An exciton in one subband of a thick well

The attraction v is the mean of 1/√(r² + z²) over a Gaussian separation z with standard deviation w = 0.1. In excitonic units the relative motion in the continuum plane has H = −½∇² + V, with V = −v. Enclose E, the second level with angular momentum m = 2.

Bounds are rounded outwards (lower ones down, upper ones up), and coefficients so as to lower each tangent and raise the parabola; even an exact value may get a small safety margin. Gaps and percentages come from the printed numbers.

On radial functions, with measure r dr, H = −½(d²/dr² + (1/r)d/dr) + 2/r² + V. Near 0, v ≈ 7.979 ln(0.2119/r), and far out v ≈ 1/r − 0.005/r³. Since V ≥ −1/r, the Coulomb level with one node, n = 7/2, gives E ≥ −1²/(2·3.5²) = −2/49. V is convex in 1/r, so it lies above its tangent at r = 12, −0.00001 − 0.9999/r. Hence E ≥ −0.00001 − 0.9999²/(2·3.5²) ≥ −0.04082. V is concave in r², so it lies below the parabola −0.05999 + 0.000032r² that touches at r = 25. Its frequency is ω = √0.000064, so E ≤ −0.05999 + 5ω ≤ −0.01998.

Some values, each from the unrounded v:
r | r·v | V | tangent | parabola
0.5 | 0.982 | −1.96 | −2.00 | −0.0600
2 | 0.999 | −0.499 | −0.500 | −0.0599
4 | 1.00 | −0.250 | −0.250 | −0.0595
8 | 1.00 | −0.125 | −0.125 | −0.0579
10 | 1.00 | −0.100 | −0.100 | −0.0568
20 | 1.00 | −0.0500 | −0.0500 | −0.0472
40 | 1.00 | −0.0250 | −0.0250 | −0.00879
80 | 1.00 | −0.0125 | −0.0125 | 0.145

Temple's E ≥ ⟨H⟩ − variance/(ρ − ⟨H⟩) needs a floor ρ under all but two levels of m = 2. The tangent at r = 20, with n = 9/2, gives −0.00001 − 1²/(2·4.5²) ≥ −0.02471. That is used as ρ.

Lehmann's and Ritz's bounds from r² (1 + αr)exp(−αr), with a geometric sequence of α chosen afresh in each row. The moments (uncertified) are Ritz's, and the variance is that of the mixture with the highest Temple bound. Gaps are relative to the binding at the best upper bound.
functions | first α | ratio | ⟨r⟩ | ⟨v⟩ | variance | lower | upper | gap/binding | seconds, given the α
2 | 0.2 | 3 | 19.1 | 0.0721 | 5.3e-5 | −0.0435 | −0.0398 | 0.091 | 0.009
3 | 0.24 | 2 | 17.4 | 0.0773 | 1.2e-5 | −0.04143 | −0.04067 | 0.019 | 0.01
4 | 0.2 | 1.3 | 16.6 | 0.0795 | 6.1e-5 | −0.04090 | −0.04048 | 0.010 | 0.01
6 | 0.2 | 1.3 | 16.5 | 0.0815 | 6.2e-5 | −0.040853 | −0.040788 | 0.0016 | 0.02
9 | 0.3 | 1.3 | 16.5 | 0.0817 | 4.7e-7 | −0.040811 | −0.040797 | 3.4e-4 | 0.02
13 | 0.08 | 1.5 | 16.5 | 0.0816 | 5.0e-9 | −0.040800929 | −0.040800908 | 5.1e-7 | 0.03

So −0.040800929 ≤ E ≤ −0.040800908. Half of the variance comes from r < 3.5 with two functions, and from r < 32 with 13. Relative to the binding energy, the earlier lower bounds fall short of the best upper one by 0.038% (Coulomb) and 0.047% (tangent).

Some low levels:
m, level | tangent | parabola | lower | upper
0, 1 | −1.796 | −0.494 | −1.405322 | −1.405233
1, 1 | −0.2219 | −0.1247 | −0.220682 | −0.220681
0, 2 | −0.2219 | −0.0554 | −0.19686 | −0.19671
2, 1 | −0.0801 | −0.0554 | −0.079961 | −0.079957
1, 2 | −0.0801 | −0.0311 | −0.079678 | −0.079668
0, 3 | −0.0801 | −0.01998 | −0.07446 | −0.07424
So 2p lies at least 0.0238 below 2s, with which 1/r makes it degenerate. The first two s levels' upper bounds give binding energies in the ratio 7.1, against 9 for 1/r.